Testing ten moments of five fermion modes

The c are fermion operators, and n = c†c. Does any state have these means?
  (a) ⟨n₂⟩ = 0.4, ⟨n₃⟩ = 0.25, ⟨n₄⟩ = 0.6, ⟨n₁n₂⟩ = 0.15, ⟨n₂n₄⟩ = 0.25, ⟨n₃n₅⟩ = 0.15, ⟨n₄c†₁c₂⟩ = −0.3, ⟨n₄c†₃c₅⟩ = −0.15, ⟨c†₁c†₃c₅c₂⟩ = 0, ⟨c†₂c†₃c₅c₄⟩ = 0.15
  (b) ⟨n₂⟩ = 0.56, ⟨n₃⟩ = 0.12, ⟨n₄⟩ = 0.18, ⟨n₁n₂⟩ = 0.28, ⟨n₂n₄⟩ = 0.08, ⟨n₃n₅⟩ = 0, ⟨n₄c†₁c₂⟩ = −0.2, ⟨n₄c†₃c₅⟩ = 0.06, ⟨c†₁c†₃c₅c₂⟩ = −0.18, ⟨c†₂c†₃c₅c₄⟩ = −0.02
  (c) ⟨n₂⟩ = 0.88, ⟨n₃⟩ = 0.32, ⟨n₄⟩ = 0.92, ⟨n₁n₂⟩ = 0.74, ⟨n₂n₄⟩ = 0.84, ⟨n₃n₅⟩ = 0.12, ⟨n₄c†₁c₂⟩ = −0.08, ⟨n₄c†₃c₅⟩ = 0.38, ⟨c†₁c†₃c₅c₂⟩ = 0.16, ⟨c†₂c†₃c₅c₄⟩ = 0
  (d) ⟨n₂⟩ = 0.56, ⟨n₃⟩ = 0.6, ⟨n₄⟩ = 0.4, ⟨n₁n₂⟩ = 0.04, ⟨n₂n₄⟩ = 0.16, ⟨n₃n₅⟩ = 0.04, ⟨n₄c†₁c₂⟩ = 0.16, ⟨n₄c†₃c₅⟩ = −0.04, ⟨c†₁c†₃c₅c₂⟩ = 0, ⟨c†₂c†₃c₅c₄⟩ = 0.12

(a) For A = x₁·c†₁c₂ + x₂·c†₂c₄ + x₃·n₄ + x₄·c†₅c₃ with real x, every state has ⟨A†A⟩ = xᵀMx ≥ 0 (the G condition). Here Mᵢⱼ is the real part of ⟨Oᵢ†Oⱼ⟩, for the operators O in A. The given means are real, so the adjoint of each operator has the same mean:
  M₁₁ = ⟨n₂⟩ − ⟨n₁n₂⟩; M₁₂ = 0; M₁₃ = ⟨n₄c†₁c₂⟩; M₁₄ = ⟨c†₁c†₃c₅c₂⟩
  M₂₂ = ⟨n₄⟩ − ⟨n₂n₄⟩; M₂₃ = 0; M₂₄ = ⟨c†₂c†₃c₅c₄⟩
  M₃₃ = ⟨n₄⟩; M₃₄ = ⟨n₄c†₃c₅⟩
  M₄₄ = ⟨n₃⟩ − ⟨n₃n₅⟩
With the given numbers, M = [[0.25, 0, −0.3, 0], [0, 0.35, 0, 0.15], [−0.3, 0, 0.6, −0.15], [0, 0.15, −0.15, 0.1]]. No principal 2 × 2 minor is negative. Completing squares,
  20xᵀMx = (1/5)(5x₁ − 6x₃)² + (1/7)(7x₂ + 3x₄)² + (1/35)(−21x₃ + 5x₄)² − (39/5)x₃².

The squared forms are independent, so a negative coefficient makes xᵀMx negative for some x, and no state has these means. For example, A = n₄ + c†₁c₂ − c†₂c₄ + 2c†₅c₃ demands ⟨n₂⟩ + 4⟨n₃⟩ + 2⟨n₄⟩ − ⟨n₁n₂⟩ − ⟨n₂n₄⟩ − 4⟨n₃n₅⟩ + 2⟨n₄c†₁c₂⟩ + 4⟨n₄c†₃c₅⟩ + 4⟨c†₁c†₃c₅c₂⟩ − 4⟨c†₂c†₃c₅c₄⟩ ≥ 0, but 0.4 + 4·0.25 + 2·0.6 − 0.15 − 0.25 − 4·0.15 + 2·(−0.3) + 4·(−0.15) − 4·0.15 = −0.2.

(b) With the given numbers, M = [[0.28, 0, −0.2, −0.18], [0, 0.1, 0, −0.02], [−0.2, 0, 0.18, 0.06], [−0.18, −0.02, 0.06, 0.12]]. Completing squares,
  50xᵀMx = (1/5)(5x₂ − x₄)² + (1/9)(−10x₁ + 9x₃ + 3x₄)² + (1/234)(26x₁ − 51x₄)² − (821/130)x₄².

No state has these means: A = n₄ + c†₁c₂ + c†₅c₃ demands ⟨n₂⟩ + ⟨n₃⟩ + ⟨n₄⟩ − ⟨n₁n₂⟩ − ⟨n₃n₅⟩ + 2⟨n₄c†₁c₂⟩ + 2⟨n₄c†₃c₅⟩ + 2⟨c†₁c†₃c₅c₂⟩ ≥ 0, but 0.56 + 0.12 + 0.18 − 0.28 + 2·(−0.2) + 2·0.06 + 2·(−0.18) = −0.06.

(c) With the given numbers, M = [[0.14, 0, −0.08, 0.16], [0, 0.08, 0, 0], [−0.08, 0, 0.92, 0.38], [0.16, 0, 0.38, 0.2]]. Completing squares,
  50xᵀMx = 4x₂² + (1/7)(7x₁ − 4x₃ + 8x₄)² + (3/14)(55x₃ + 2x₄)² − (1209/2)x₃².

No state has these means: A = n₄ + c†₁c₂ − 2c†₅c₃ demands ⟨n₂⟩ + 4⟨n₃⟩ + ⟨n₄⟩ − ⟨n₁n₂⟩ − 4⟨n₃n₅⟩ + 2⟨n₄c†₁c₂⟩ − 4⟨n₄c†₃c₅⟩ − 4⟨c†₁c†₃c₅c₂⟩ ≥ 0, but 0.88 + 4·0.32 + 0.92 − 0.74 − 4·0.12 + 2·(−0.08) − 4·0.38 − 4·0.16 = −0.46.

(d) With the given numbers, M = [[0.52, 0, 0.16, 0], [0, 0.24, 0, 0.12], [0.16, 0, 0.4, −0.04], [0, 0.12, −0.04, 0.56]]. Completing squares,
  25xᵀMx = (3/2)(2x₂ + x₄)² + (1/13)(13x₁ + 4x₃)² + (1/50)(−2x₃ + 25x₄)² + (2824/325)x₃².

No square has a negative coefficient, which proves nothing by itself. But the means are those of |11000⟩ + 2|10100⟩ + 2|10010⟩ + 3|01100⟩ + 2|01010⟩ + |00110⟩ + |00101⟩ + |00011⟩ (created in the order of the modes), of squared norm 25.